A particle in a wavy disc with the harmonics 2 and 4

A hard wall follows (1.25ρ cos t, ρ sin t), with ρ = 1 − 0.1 cos 2t − 0.1 cos 4t. Bound the lowest eigenvalue λ of the continuum −∇² inside.

Bounds, including those on the sums u and v, are rounded outwards (lower ones down, upper ones up). Percentages come from the printed bounds.

The area is 1.2625π, so Faber–Krahn gives λ ≥ 4.580. In polar coordinates, these two sums solve −∇²ψ = k²ψ exactly, for k = 2.16 and 2.23:

u = J₀(2.16r) + 0.11 J₂(2.16r) cos 2θ − 1.9 J₄(2.16r) cos 4θ − 5.5 J₆(2.16r) cos 6θ − 200 J₈(2.16r) cos 8θ
v = J₀(2.23r) + 0.02 J₂(2.23r) cos 2θ − 1.8 J₄(2.23r) cos 4θ − 4.3 J₆(2.23r) cos 6θ − 150 J₈(2.23r) cos 8θ

Along the part of the wall that symmetry doesn't repeat, with each term rounded to four decimals and left out if that gives zero:

t | r, θ | u on the wall | v on the wall
0° | 1.000, 0.0° | 0.1327 + 0.0426 − 0.0849 − 0.0102 − 0.0081 = 0.0721 | 0.0937 + 0.0080 − 0.0899 − 0.0096 − 0.0077 = −0.0055
7.5° | 1.018, 6.0° | 0.1111 + 0.0425 − 0.0825 − 0.0092 − 0.0062 = 0.0557 | 0.0719 + 0.0080 − 0.0873 − 0.0086 − 0.0059 = −0.0219
15° | 1.066, 12.1° | 0.0540 + 0.0416 − 0.0704 − 0.0044 + 0.0016 = 0.0224 | 0.0143 + 0.0078 − 0.0744 − 0.0041 + 0.0015 = −0.0549
22.5° | 1.131, 18.3° | −0.0192 + 0.0386 − 0.0372 + 0.0070 + 0.0173 = 0.0065 | −0.0589 + 0.0072 − 0.0392 + 0.0065 + 0.0166 = −0.0678
30° | 1.192, 24.8° | −0.0853 + 0.0325 + 0.0246 + 0.0234 + 0.0296 = 0.0248 | −0.1241 + 0.0060 + 0.0259 + 0.0218 + 0.0283 = −0.0421
37.5° | 1.234, 31.5° | −0.1273 + 0.0232 + 0.1023 + 0.0327 + 0.0123 = 0.0432 | −0.1652 + 0.0043 + 0.1073 + 0.0304 + 0.0117 = −0.0115
45° | 1.245, 38.7° | −0.1378 + 0.0113 + 0.1610 + 0.0214 − 0.0274 = 0.0285 | −0.1754 + 0.0021 + 0.1690 + 0.0199 − 0.0262 = −0.0106
52.5° | 1.223, 46.2° | −0.1161 − 0.0021 + 0.1675 − 0.0039 − 0.0372 = 0.0082 | −0.1543 − 0.0004 + 0.1759 − 0.0037 − 0.0356 = −0.0181
60° | 1.175, 54.2° | −0.0669 − 0.0156 + 0.1181 − 0.0207 − 0.0079 = 0.0070 | −0.1061 − 0.0029 + 0.1243 − 0.0193 − 0.0076 = −0.0116
67.5° | 1.114, 62.6° | −0.0007 − 0.0274 + 0.0411 − 0.0181 + 0.0144 = 0.0093 | −0.0404 − 0.0051 + 0.0434 − 0.0169 + 0.0138 = −0.0052
75° | 1.056, 71.5° | 0.0659 − 0.0360 − 0.0282 − 0.0050 + 0.0104 = 0.0071 | 0.0262 − 0.0068 − 0.0298 − 0.0047 + 0.0100 = −0.0051
82.5° | 1.015, 80.7° | 0.1148 − 0.0410 − 0.0710 + 0.0062 − 0.0024 = 0.0066 | 0.0756 − 0.0077 − 0.0752 + 0.0058 − 0.0023 = −0.0038
90° | 1.000, 90.0° | 0.1327 − 0.0426 − 0.0849 + 0.0102 − 0.0081 = 0.0073 | 0.0937 − 0.0080 − 0.0899 + 0.0096 − 0.0077 = −0.0023

A fine grid with a bound on the second derivative proves u ≥ 0.0055 and v ≤ −0.0022 on the whole wall. As v(0) = 1, a nodal domain of v lies inside, so λ ≤ 2.23² = 4.9729. If u were negative somewhere inside, that nodal domain would have the level 2.16², and so by Faber–Krahn an area of at least 1.239π. For r ≤ 0.2, |Jₘ(x)| ≤ (x/2)ᵐ/m! gives u ≥ J₀(0.432) − 0.003 > 0. The remaining area 1.2225π is too small. So u is positive, and by Barta λ ≥ 2.16² = 4.6656. Linear programs for the coefficients, which must leave a margin for the gaps in the grid, give:

highest order | lower | upper | gap/upper | time
0 | 3.72 | 5.79 | 36% | 0.2 s
2 | 3.83 | 5.79 | 34% | 0.4 s
4 | 4.56 | 5.07 | 10% | 0.4 s
8 | 4.71 | 4.94 | 4.7% | 0.5 s
14 | 4.775 | 4.871 | 2.0% | 0.7 s
22 | 4.806 | 4.840 | 0.70% | 0.8 s
34 | 4.815 | 4.830 | 0.31% | 1.4 s

The best lower bound, 4.815, beats Faber–Krahn by 5.1%.